Zero-point energy of CdF₂ with the exact kinetic energy

In CdF₂, let ρ₁ and ρ₂ be the vectors from the central Cd to the two F atoms, in units of 1.928 Å, and θ the angle between them. Put uᵢ = 1/|ρᵢ|, zᵢ = 1 − uᵢ and d = cos θ + 1. With the commonest isotopes and the centre of mass removed, in cm⁻¹,

H = −0.2387(∇₁² + ∇₂²) − (0.1995∇₁ + 0.1995∇₂)² + V₁ + V₂ + 0.2387(u₁² + u₂²)(30700d − 2100d²) + W,
Vᵢ = 311000zᵢ² − 441000zᵢ³ + 20000000zᵢ⁶,
W = −19000z₁z₂.

The potential was fitted to B3LYP/def2-TZVPP gradients near equilibrium, except for the sixth powers, which were added to keep each Vᵢ above most of its quadratic term. The rounded numbers define H. Bound the lowest of its levels E₀ ≤ E₁ ≤ … with zero angular momentum and no exchange symmetry imposed. All claims are about this model, not about experiment.

Bounds, including any figure marked "at least", are rounded outwards (lower ones down, upper ones up), and the coefficients of inequalities in the safe direction. Gaps and percentages come from the printed bounds.

Three steps lead to a solvable operator below H. The term with the sum of gradients is the central Cd atom's kinetic energy, which is nonnegative and is dropped. By Sturm's theorem Vᵢ ≥ 252000zᵢ². And completing squares, −19000z₁z₂ ≥ −9500(z₁² + z₂²).

At zero angular momentum ψ depends only on the lengths ρᵢ and on c = cos θ, and on ρ₁ρ₂ψ each −∇ᵢ² acts as −∂²/∂ρᵢ² + uᵢ²L², with L² = −∂_c(1 − c²)∂_c. What is left therefore separates, since both bonds see the same angular operator L² + 30700d − 2100d². Its lowest levels λ are at least 247.22, 741.38 and 1234.14, as found in Legendre polynomials with the potential among high degrees replaced by its minimum.

Each bond is then a Kratzer problem k(−∂²/∂ρ² + λu²) + Dz², with levels D(1 − g/n²) for g = D/k and n = v + ½ + √(g + λ + ¼), v = 0, 1, …. For Cd–F, k = 0.2387 and D = 252000 − 9500 = 242500, so g ≈ 1015920 and the lowest has n − √g ≈ 0.622754 and an energy of at least 299.38. Adding the two bonds' energies at the same λ, for quanta (v₁, v₂, angular), gives E₀ ≥ 598.76 from (0, 0, 0), E₁ ≥ 834.08 from (0, 0, 1), E₂ ≥ 1068.52 from (0, 0, 2) and E₃ ≥ 1078.34 from (0, 1, 0) (200 ms).

That bound on E₀ is 123.2 under the best upper bound below, or 17% of E₀. In the best trial state below (uncertified), the central atom's kinetic energy accounts for 56.6 of it, the lowered stretching curves for 53.9 and the cross terms for 9.4; the other 3.3 is gained by relaxing the state.

Now take ρ₁^1058.3 exp(−1057ρ₁) ρ₂^1058.3 exp(−1057ρ₂) (1 − cos θ)^214 times a polynomial in ρ₁, ρ₂ and cos θ. All integrals are rational multiples of its norm (3.2 s). The Ritz energy ε is an upper bound, and with E₁ ≥ 834.08 and the variance σ², Temple's lower bound is ε − σ²/(834.08 − ε), provided that the denominator is positive.

degree | functions | ε | σ² | Temple's bound | gap/E₀
0 | 1 | 724 | 1336 | 710 | 1.9%
2 | 10 | 722.1 | 247.8 | 719.8 | 0.32%
4 | 35 | 721.946 | 2.298 | 721.924 | 0.0030%
6 | 84 | 721.94456 | 0.01182 | 721.94444 | 1.7×10⁻⁵%
8 | 165 | 721.944551 | 7.461×10⁻⁵ | 721.944550 | 1.4×10⁻⁷%

So 721.944550 ≤ E₀ ≤ 721.944551 for CdF₂. The harmonic frequencies of this H are 638.80, 536.54, 136.60 and 136.60, and half their sum, 724.27, is too high by at least 2.3. The best state has ⟨zᵢ⟩ = 0.00224 and ⟨d⟩ = 0.0047, uncertified.

Gaps and ratios use the printed bounds unless stated. Intermediate decimals and uncertified values are each rounded from full precision, but the half sum and the gain from relaxing use the printed ones. The final lower bound is the row of degree 8.